Pair creation of bosons on a graph of six sites and seven bonds

The a are boson annihilation operators. Enclose the lowest eigenvalue E₀ of
  (a) H = 9a₁†a₁ + 9a₂†a₂ + 9a₃†a₃ + 9a₄†a₄ + 9a₅†a₅ + 9a₆†a₆ − (2a₁a₂ + 2a₂a₃ + 2a₂a₄ + 2a₃a₄ + 2a₃a₅ + 2a₄a₅ + 2a₅a₆ + h.c.)
  (b) H = 11a₁†a₁ + 11a₂†a₂ + 11a₃†a₃ + 11a₄†a₄ + 11a₅†a₅ + 11a₆†a₆ − (2a₁a₂ + 2a₂a₃ + 2a₂a₄ + 2a₃a₄ + 2a₃a₅ + 2a₄a₅ + 2a₅a₆ + h.c.)
  (c) H = 7a₁†a₁ + 9a₂†a₂ + 14a₃†a₃ + 14a₄†a₄ + 9a₅†a₅ + 7a₆†a₆ − (2a₁a₂ + 2a₂a₃ + 2a₂a₄ + 2a₃a₄ + 2a₃a₅ + 2a₄a₅ + 2a₅a₆ + h.c.)

Bounds are rounded outwards (lower ones down, upper ones up). Percentages come from the rounded numbers as printed.

(a) Write |A|² for A†A, and share each pair term between the squares of its two sites:
  |8a₁ − a₂†|² = 1 + 64a₁†a₁ + a₂†a₂ − (8a₁a₂ + h.c.)
  |−a₁† + 8a₂ − a₃† − a₄†|² = 3 + a₁†a₁ + 64a₂†a₂ + a₃†a₃ + a₄†a₄ − (8a₁a₂ − a₃†a₁ − a₄†a₁ + 8a₂a₃ + 8a₂a₄ − a₄†a₃ + h.c.)
  |−a₂† + 8a₃ − a₄† − a₅†|² = 3 + a₂†a₂ + 64a₃†a₃ + a₄†a₄ + a₅†a₅ − (8a₂a₃ − a₄†a₂ − a₅†a₂ + 8a₃a₄ + 8a₃a₅ − a₅†a₄ + h.c.)
  |−a₂† − a₃† + 8a₄ − a₅†|² = 3 + a₂†a₂ + a₃†a₃ + 64a₄†a₄ + a₅†a₅ + (a₃†a₂ − 8a₂a₄ + a₅†a₂ − 8a₃a₄ + a₅†a₃ − 8a₄a₅ + h.c.)
  |−a₃† − a₄† + 8a₅ − a₆†|² = 3 + a₃†a₃ + a₄†a₄ + 64a₅†a₅ + a₆†a₆ + (a₄†a₃ − 8a₃a₅ + a₆†a₃ − 8a₄a₅ + a₆†a₄ − 8a₅a₆ + h.c.)
  |−a₅† + 8a₆|² = 1 + a₅†a₅ + 64a₆†a₆ − (8a₅a₆ + h.c.)
Subtracting these from H with weights 1/8, 1/8, 1/8, 1/8, 1/8, 1/8 leaves R, where
  8R = −14 + 7a₁†a₁ + 5a₂†a₂ + 5a₃†a₃ + 5a₄†a₄ + 5a₅†a₅ + 7a₆†a₆ − (a₃†a₁ + a₄†a₁ + a₃†a₂ + a₄†a₂ + 2a₅†a₂ + 2a₄†a₃ + a₅†a₃ + a₆†a₃ + a₅†a₄ + a₆†a₄ + h.c.).
The quadratic part of 8R is (1/7)|7a₁ − a₃ − a₄|² + (1/7)|−a₃ − a₄ + 7a₆|² + (1/5)|5a₂ − a₃ − a₄ − 2a₅|² + (7/15)|−a₃ − a₄ + 3a₅|² + (1/1785)|85a₃ − 62a₄|² + (161/85)|a₄|², so E₀ ≥ −7/4 = −1.75.

For an upper bound, take (10 + a₁†a₂† + a₂†a₃† + a₂†a₄† + a₃†a₄† + a₃†a₅† + a₄†a₅† + a₅†a₆†)|0⟩. With amplitudes v₀ and vᵢⱼ, pair couplings g and frequencies ω, the energy is 2v₀Σ gᵢⱼvᵢⱼ + Σ (ωᵢ + ωⱼ)vᵢⱼ² over the squared norm. So ⟨H⟩ = [20·(−14) + 18 + 18 + 18 + 18 + 18 + 18 + 18]/107 = −154/107 ≤ −1.4392.

Hence −1.75 ≤ E₀ ≤ −1.4392, a gap of 22% of the trial energy's depth below the vacuum (at 0). Numerically (uncertified) E₀ ≈ −1.6710, so the upper bound has 75% of the slack.

(b) Take
  |10a₁ − a₂†|² = 1 + 100a₁†a₁ + a₂†a₂ − (10a₁a₂ + h.c.)
  |−a₁† + 10a₂ − a₃† − a₄†|² = 3 + a₁†a₁ + 100a₂†a₂ + a₃†a₃ + a₄†a₄ − (10a₁a₂ − a₃†a₁ − a₄†a₁ + 10a₂a₃ + 10a₂a₄ − a₄†a₃ + h.c.)
  |−a₂† + 10a₃ − a₄† − a₅†|² = 3 + a₂†a₂ + 100a₃†a₃ + a₄†a₄ + a₅†a₅ − (10a₂a₃ − a₄†a₂ − a₅†a₂ + 10a₃a₄ + 10a₃a₅ − a₅†a₄ + h.c.)
  |−a₂† − a₃† + 10a₄ − a₅†|² = 3 + a₂†a₂ + a₃†a₃ + 100a₄†a₄ + a₅†a₅ + (a₃†a₂ − 10a₂a₄ + a₅†a₂ − 10a₃a₄ + a₅†a₃ − 10a₄a₅ + h.c.)
  |−a₃† − a₄† + 10a₅ − a₆†|² = 3 + a₃†a₃ + a₄†a₄ + 100a₅†a₅ + a₆†a₆ + (a₄†a₃ − 10a₃a₅ + a₆†a₃ − 10a₄a₅ + a₆†a₄ − 10a₅a₆ + h.c.)
  |−a₅† + 10a₆|² = 1 + a₅†a₅ + 100a₆†a₆ − (10a₅a₆ + h.c.)
Subtracting these from H with weights 1/10, 1/10, 1/10, 1/10, 1/10, 1/10 leaves R, where
  10R = −14 + 9a₁†a₁ + 7a₂†a₂ + 7a₃†a₃ + 7a₄†a₄ + 7a₅†a₅ + 9a₆†a₆ − (a₃†a₁ + a₄†a₁ + a₃†a₂ + a₄†a₂ + 2a₅†a₂ + 2a₄†a₃ + a₅†a₃ + a₆†a₃ + a₅†a₄ + a₆†a₄ + h.c.).
Its quadratic part is diagonally dominant, hence nonnegative, so E₀ ≥ −7/5 = −1.4.

For an upper bound, take (11 + a₁†a₂† + a₂†a₃† + a₂†a₄† + a₃†a₄† + a₃†a₅† + a₄†a₅† + a₅†a₆†)|0⟩. So ⟨H⟩ = [22·(−14) + 22 + 22 + 22 + 22 + 22 + 22 + 22]/128 = −77/64 ≤ −1.2031.

Hence −1.4 ≤ E₀ ≤ −1.2031, a gap of 16% of the trial energy's depth below the vacuum (at 0). Numerically E₀ ≈ −1.3318, so the upper bound has 65% of the slack.

(c) Take
  |6a₁ − a₂†|² = 1 + 36a₁†a₁ + a₂†a₂ − (6a₁a₂ + h.c.)
  |−a₁† + 8a₂ − a₃† − a₄†|² = 3 + a₁†a₁ + 64a₂†a₂ + a₃†a₃ + a₄†a₄ − (8a₁a₂ − a₃†a₁ − a₄†a₁ + 8a₂a₃ + 8a₂a₄ − a₄†a₃ + h.c.)
  |−a₂† + 13a₃ − a₄† − a₅†|² = 3 + a₂†a₂ + 169a₃†a₃ + a₄†a₄ + a₅†a₅ − (13a₂a₃ − a₄†a₂ − a₅†a₂ + 13a₃a₄ + 13a₃a₅ − a₅†a₄ + h.c.)
  |−a₂† − a₃† + 13a₄ − a₅†|² = 3 + a₂†a₂ + a₃†a₃ + 169a₄†a₄ + a₅†a₅ + (a₃†a₂ − 13a₂a₄ + a₅†a₂ − 13a₃a₄ + a₅†a₃ − 13a₄a₅ + h.c.)
  |−a₃† − a₄† + 8a₅ − a₆†|² = 3 + a₃†a₃ + a₄†a₄ + 64a₅†a₅ + a₆†a₆ + (a₄†a₃ − 8a₃a₅ + a₆†a₃ − 8a₄a₅ + a₆†a₄ − 8a₅a₆ + h.c.)
  |−a₅† + 6a₆|² = 1 + a₅†a₅ + 36a₆†a₆ − (6a₅a₆ + h.c.)
Subtracting these from H with weights 1/6, 1/8, 1/13, 1/13, 1/8, 1/6 leaves R, where
  312R = −482 + 273a₁†a₁ + 212a₂†a₂ + 210a₃†a₃ + 210a₄†a₄ + 212a₅†a₅ + 273a₆†a₆ − (39a₃†a₁ + 39a₄†a₁ + 24a₃†a₂ + 24a₄†a₂ + 48a₅†a₂ + 78a₄†a₃ + 24a₅†a₃ + 39a₆†a₃ + 24a₅†a₄ + 39a₆†a₄ + h.c.).
Its quadratic part is diagonally dominant, hence nonnegative, so E₀ ≥ −241/156 ≥ −1.5449.

For an upper bound, take (14 + 2a₁†a₂† + a₂†a₃† + a₂†a₄† + a₃†a₄† + a₃†a₅† + a₄†a₅† + 2a₅†a₆†)|0⟩. So ⟨H⟩ = [28·(−18) + 16·4 + 23 + 23 + 28 + 23 + 23 + 16·4]/209 = −256/209 ≤ −1.2248.

Hence −1.5449 ≤ E₀ ≤ −1.2248, a gap of 26% of the trial energy's depth below the vacuum (at 0). Numerically E₀ ≈ −1.4010, so the upper bound has 55% of the slack.